The lowest Pᵉ level of three bosons on a centre of charge 17, from its neighbours in Z

Three identical spinless bosons of unit mass and charge −1 move around a fixed charge Z = 17. In the continuum and in atomic units, H = Σᵢ(pᵢ²/2 − 17/rᵢ) + Σᵢ<ⱼ 1/rᵢⱼ. The sector Pᵉ has L = 1 and even parity, with multiplets at E₁ ≤ E₂ ≤ …. Separate calculations give lower bounds on E₁ for two other values of the attracting charge Z, and for each a trial state with kinetic energy at most T, ⟨Σ1/rᵢ⟩ at least A and repulsion at most B:
Z | E₁ ≥ | T | A | B
10 | −63.83100 | 63.83073 | 13.15707 | 3.90926
18 | −212.64230 | 212.64171 | 24.04573 | 7.53987
What do these prove about E₁ at Z = 17, with no new integrals?

Bounds are rounded outwards (lower ones down, upper ones up), with square roots rounded up and E₁/Z² down. Gaps come from the printed bounds.

E₁ is a minimum over states, so each row gives an upper bound T − 17A + B. Shrinking all lengths by s makes that s²T − s(17A − B), whose least value is −(17A − B)²/(4T).
From Z = 10: 17A − B = 219.76093, so E₁ ≤ −155.93020 as it stands, and E₁ ≤ −189.15209 at s ≈ 1.7214.
From Z = 18: 17A − B = 401.23754, so E₁ ≤ −188.59583 as it stands, and E₁ ≤ −189.27561 at s ≈ 0.9435.

Without repulsion the sector begins with 1s2p3p at −196.68056, so E₁ ≥ −(49/72)Z² ≥ −196.68056. Gaps below are measured from −189.27561, relative to the 7.40495 between these two.

1. In lengths 1/Z, H/Z² has a unit attracting charge and a positive repulsion of strength 1/Z. So E₁/Z² can only rise as Z falls, and E₁ ≥ (17/18)² × (−212.64230) ≥ −189.67169, a gap of 5.3%.
2. A minimum of linear functions of Z is concave, and lies above its chords. As 17 = (1/8)·10 + (7/8)·18, E₁ ≥ (1/8)(−63.83100) + (7/8)(−212.64230) ≥ −194.04089, a gap of 64%. Even −(49/72)Z² alone would lose (49/72) × 7 × 1 = 4.76 to this chord, against the 4.77 lost here.
3. Likewise E₁/Z² is concave in 1/Z. As 1/17 = (5/68)/10 + (63/68)/18, E₁ ≥ 289[(5/68)(−0.63831000) + (63/68)(−0.65630340)] ≥ −189.28933, a gap of 0.19%.
4. By the dilation above, √(−E₁) is a maximum of the linear functions (ZA − B)/(2√T), so it's convex in Z. Then √(−E₁) ≤ (1/8) × 7.9894306 + (7/8) × 14.5822598, and E₁ ≥ −189.28687, a gap of 0.15%.
5. Its slope never exceeds the limit √(49/72), so Z = 10 alone gives √(−E₁) ≤ 7.9894306 + 7 × 0.8249580, and E₁ ≥ −189.45146, a gap of 2.4%.

Thus −189.28687 ≤ E₁ ≤ −189.27561, by step 4. Uncertified, an interpolation of separate variational energies at Z = 4, 6, 10 and 18 gives E₁ ≈ −189.27654, and step 4 with those energies as inputs gives −189.28634. So of the gap of 0.01126, about 0.00093 is in the borrowed trial state, 0.00980 in the chord and 0.00053 in the given lower bounds.